Two-mode Dicke model of 10 qubits

N = 10 qubits with Pauli matrices X, Y, Z couple to two untruncated modes through q = a + a†, q′ = b + b† and y = ΣXᵢ/√N. In units of a's quantum,
H = a†a + 2.25b†b + 2ΣZᵢ + 0.2qy + 0.25q′y.
Enclose the ground energy E over all spin sectors, and ⟨q²⟩.

Bounds and percentage ranges are rounded outwards (lower ends down, upper ends up). Gaps and percentage errors come from the printed numbers.

With |A|² = A†A, a†a = |a − a†|²/4 + q²/4 − 1/2, so the commuting coordinates x = (q, q′, y) have the potential xᵀKx/4, with K = [1, 0, 0.4; 0, 2.25, 0.5; 0.4, 0.5, 0]. The qubits' splitting is Δ = 4. If their total spin were an oscillator (Holstein–Primakoff), the squared frequencies would be the eigenvalues of diag(1, 2.25, 4)(K + diag(0, 0, 4)), so z³ − 22.0625z² + 99.1725z − 75.51 = 0 and z ≈ 0.956, 4.86, 16.2. The unrounded roots estimate E as (Σ√z − 7.25)/2 − 20 ≈ −20.018359. A product state with ⟨X⟩ = 0, and each mode in its best Gaussian state, gives E ≤ −20.000000. Ritz's method on 19470 permutation-symmetric states about it gives E ≤ −20.018337, a gain of C ≈ 0.0183.

From below, subtract |A|²/4 for one operator A on each mode and each qubit, as if the ground state were a Gaussian in x.
For a: A = (a − a†) + 0.986q − 0.008q′ + 0.081y. Its commutator leaves (0.986 − 1)/2 = −0.007.
For b: A = 1.5(b − b†) − 0.012q + 1.491q′ + 0.121y. Its commutator leaves (2.2365 − 2.25)/2 = −0.00675.
For a qubit: A = −icY + 2.002(X − y/√10) + (0.161q + 0.161q′ + 1.996y)/√10. Its own X has the weight 2.002 + (1.996 − 2.002)/10 = 2.0014, so c = 4/2.0014 ≈ 1.998601 makes the commutator supply 2Z. In the sum over the group, Σ(X − y/√N)² = N − y² and its cross terms cancel, so the group costs 10(c² + 2.002²)/4 ≤ 20.006025.
Let W's rows be the linear forms in x that end each A. What is left of K is
K + diag(0, 0, 2.002²) − WᵀW = [0.001739, −0.000141, 0.00023; −0.000141, 0.000934, −0.001119; 0.00023, −0.001119, 0.002786].
That is positive semidefinite, with the nonzero pivots 0.0017, 9.2e-4, 0.0014, so E ≥ −0.007 − 0.00675 − 20.006025 = −20.019775.

With more digits, and with parts of W left out:
restriction | lower bound | gap/C | time
no x in the modes' A (adiabatic) | −21.626 | 88 | 10 ms
W diagonal | −20.483 | 25 | 10 ms
no q or q′ in the qubits' A | −20.069 | 2.8 | 10 ms
no y in the modes' A | −20.0261 | 0.42 | 10 ms
no restriction | −20.018348 | 6.0e-4 | 10 ms
The oscillator estimate is too low by 0.060% to 0.13% of C.

Re-optimized squares give H + 0.002q² ≥ −20.016311 and H − 0.002q² ≥ −20.020392. Subtracting E ≤ −20.018337 and dividing shows 1.013 ≤ ⟨q²⟩ ≤ 1.0275 in the ground state, where a's vacuum has 1.

With one thing changed, and C taken afresh in each row:
change | product state's energy (⟨X⟩ = 0) | oscillator estimate | E | gap/C
mode–qubit couplings × 0.25 | −20.0000000 | −20.0011264 | [−20.0011278, −20.0011262] | 0.0014
× 0.5 | −20.0000000 | −20.0045219 | [−20.0045223, −20.0045206] | 3.8e-4
× 0.75 | −20.0000000 | −20.0102369 | [−20.0102342, −20.0102303] | 3.8e-4
× 1.5 | −20.000000 | −20.042404 | [−20.042336, −20.042283] | 0.0013
× 2 | −20.00000 | −20.07846 | [−20.07821, −20.07800] | 0.0027
each N × 4 | −80.0000000 | −80.0183591 | [−80.0183595, −80.0183537] | 3.2e-4
each N × 20 | −400.0000000 | −400.0183591 | [−400.0183609, −400.0183579] | 1.6e-4